Counting the levels of the Hellmann pseudopotential

In the continuum in three dimensions, H = −½∇² + V(r) in atomic units, with V(r) = −1/r + 5e^(−2r)/r. For E = −0.006, −0.01 and −0.024, limit the number N(ℓ) of levels below E with angular momentum ℓ, and the total Σ(2ℓ + 1)N(ℓ).

Limits and their constants are rounded outwards to the digits shown (lower ones down, upper ones up), before being turned into whole counts; bounds on q may have an extra margin. The tables' limits and the percentages come from the printed numbers.

In t = ln r, N(ℓ) counts the levels of −d²/dt² − q below −λ², where λ = ℓ + ½ and q = r²(E − V)/0.5. At E = −0.006, q = r(2 − 0.012r − 10e^(−2r)), which peaks at r ≈ 83 and vanishes at 0.807 and 167. As q ≤ 83.34 ≤ 9.5², only ℓ ≤ 8 can count (Hardy). Each nodal interval needs its own share of ∫q₊^p dt, where q₊ = max(q, 0) (Bargmann for p = 1, otherwise Glaser–Martin–Grosse–Thirring):
∫q₊ dt ≈ 164.061, times 1/2, gives N ≤ 82.04/λ
∫q₊² dt ≈ 9253.9, times 3/16, gives N ≤ 1736/λ³
∫q₊⁴ dt ≈ 4.4092×10⁷, times 945/8192, gives N ≤ 5087000/λ⁷
Solvable wells in t, with y ∝ r^b, give both limits. Morse's c + A(2y − y²) has ⌈(√A − √(λ² − c))/|b| − ½⌉ levels. A negative count means none. Interval arithmetic proves:
(a) Aimed at ℓ = 0, y = r/83 allows q ≥ −1.87 + 85(2y − y²), so N ≥ ⌈8.719 − √(λ² + 1.87)⌉.
(b) Aimed at ℓ = 6, y = r/83 allows q ≤ 2.4 + 81(2y − y²), so N ≤ ⌈8.500 − √(λ² − 2.4)⌉ for λ² > 2.4.
(c) Aimed at ℓ = 0, y = r/90 allows q ≤ 91(2y − y²), so N ≤ ⌈9.040 − λ⌉.
The table has the three integral limits that depend on λ, which are to be rounded down, and the lettered ones, which are to be rounded up. Then come the range that all the limits prove, and the true N from a validated node count.
ℓ | p=1 | p=2 | p=4 | (a) | (b) | (c) | proved | N
0 | 164.1 | 13900 | 652000000 | 7.26 | none | 8.54 | 8–9 | 8
1 | 54.7 | 515 | 298000 | 6.68 | none | 7.54 | 7–8 | 8
2 | 32.9 | 112 | 8340 | 5.86 | 6.54 | 6.54 | 6–7 | 7
3 | 23.5 | 40.5 | 791 | 4.96 | 5.37 | 5.54 | 5–6 | 6
4 | 18.3 | 19.1 | 137 | 4.01 | 4.28 | 4.54 | 5 | 5
5 | 14.92 | 10.5 | 33.5 | 3.05 | 3.23 | 3.54 | 4 | 4
6 | 12.7 | 6.33 | 10.4 | 2.07 | 2.19 | 2.54 | 3 | 3
7 | 10.94 | 4.12 | 3.82 | 1.09 | 1.17 | 1.54 | 2 | 2
8 | 9.66 | 2.83 | 1.59 | 0.10 | 0.15 | 0.54 | 1 | 1
The total, 284, is bracketed by 8 + 21 + 30 + 35 + 45 + 44 + 39 + 30 + 17 = 269 and 9 + 24 + 35 + 42 + 45 + 44 + 39 + 30 + 17 = 285. For ℓ ≤ 8, Bargmann alone allows 1422, and all the integrals 1059. Numerically, as λ rises from ½, N drops at λ ≈ 1.54, 2.62, 3.63, 4.63, 5.63, 6.63, 7.63 and 8.63. These have Σλ ≈ 40.94 and Σλ³ ≈ 1726, which are 50% and 99% of their Lieb–Thirring limits, 82.04 and 1736.

At E = −0.01, q = r(2 − 0.02r − 10e^(−2r)), which peaks at r ≈ 50 and vanishes at 0.809 and 100. As q ≤ 50.01 ≤ 7.5², only ℓ ≤ 6 can count. The integrals are about 97.397, 3328.0 and 5714200, so N ≤ 48.70/λ, 624.0/λ³ and 659200/λ⁷.
(a) Aimed at ℓ = 0, y = r/50 allows q ≥ −2.01 + 52(2y − y²), so N ≥ ⌈6.711 − √(λ² + 2.01)⌉.
(b) Aimed at ℓ = 0, y = r/50 allows q ≤ 50(2y − y²), so N ≤ ⌈6.572 − λ⌉.
ℓ | p=1 | p=2 | p=4 | (a) | (b) | proved | N
0 | 97.4 | 5000 | 84400000 | 5.20 | 6.08 | 6–7 | 6
1 | 32.5 | 185 | 38600 | 4.64 | 5.08 | 5–6 | 5
2 | 19.5 | 39.94 | 1090 | 3.83 | 4.08 | 4–5 | 5
3 | 13.92 | 14.6 | 103 | 2.93 | 3.08 | 3–4 | 4
4 | 10.9 | 6.85 | 17.7 | 1.99 | 2.08 | 2–3 | 3
5 | 8.86 | 3.76 | 4.33 | 1.03 | 1.08 | 2 | 2
6 | 7.50 | 2.28 | 1.35 | 0.05 | 0.08 | 1 | 1
The total, 136, is bracketed by 6 + 15 + 20 + 21 + 18 + 22 + 13 = 115 and 7 + 18 + 25 + 28 + 27 + 22 + 13 = 140.

At E = −0.024, q = 2r(1 − 0.024r − 5e^(−2r)), which peaks at r ≈ 21 and vanishes at 0.815 and 41.7. As q ≤ 20.84 ≤ 5.5², only ℓ ≤ 4 can count. The integrals are about 39.073, 573.46 and 172160, so N ≤ 19.54/λ, 107.6/λ³ and 19860/λ⁷.
(a) Aimed at ℓ = 0, y = r/21 allows q ≥ −2.19 + 23(2y − y²), so N ≥ ⌈4.295 − √(λ² + 2.19)⌉.
(b) Aimed at ℓ = 0, y = r/21 allows q ≤ 21(2y − y²), so N ≤ ⌈4.083 − λ⌉.
ℓ | p=1 | p=2 | p=4 | (a) | (b) | proved | N
0 | 39.1 | 861 | 2550000 | 2.73 | 3.59 | 3–4 | 4
1 | 13.1 | 31.9 | 1170 | 2.18 | 2.59 | 3 | 3
2 | 7.82 | 6.89 | 32.6 | 1.38 | 1.59 | 2 | 2
3 | 5.59 | 2.51 | 3.09 | 0.49 | 0.59 | 1 | 1
4 | 4.35 | 1.19 | 0.54 | −0.45 | −0.41 | 0 | 0
The total, 30, is bracketed by 3 + 9 + 10 + 7 = 29 and 4 + 9 + 10 + 7 = 30.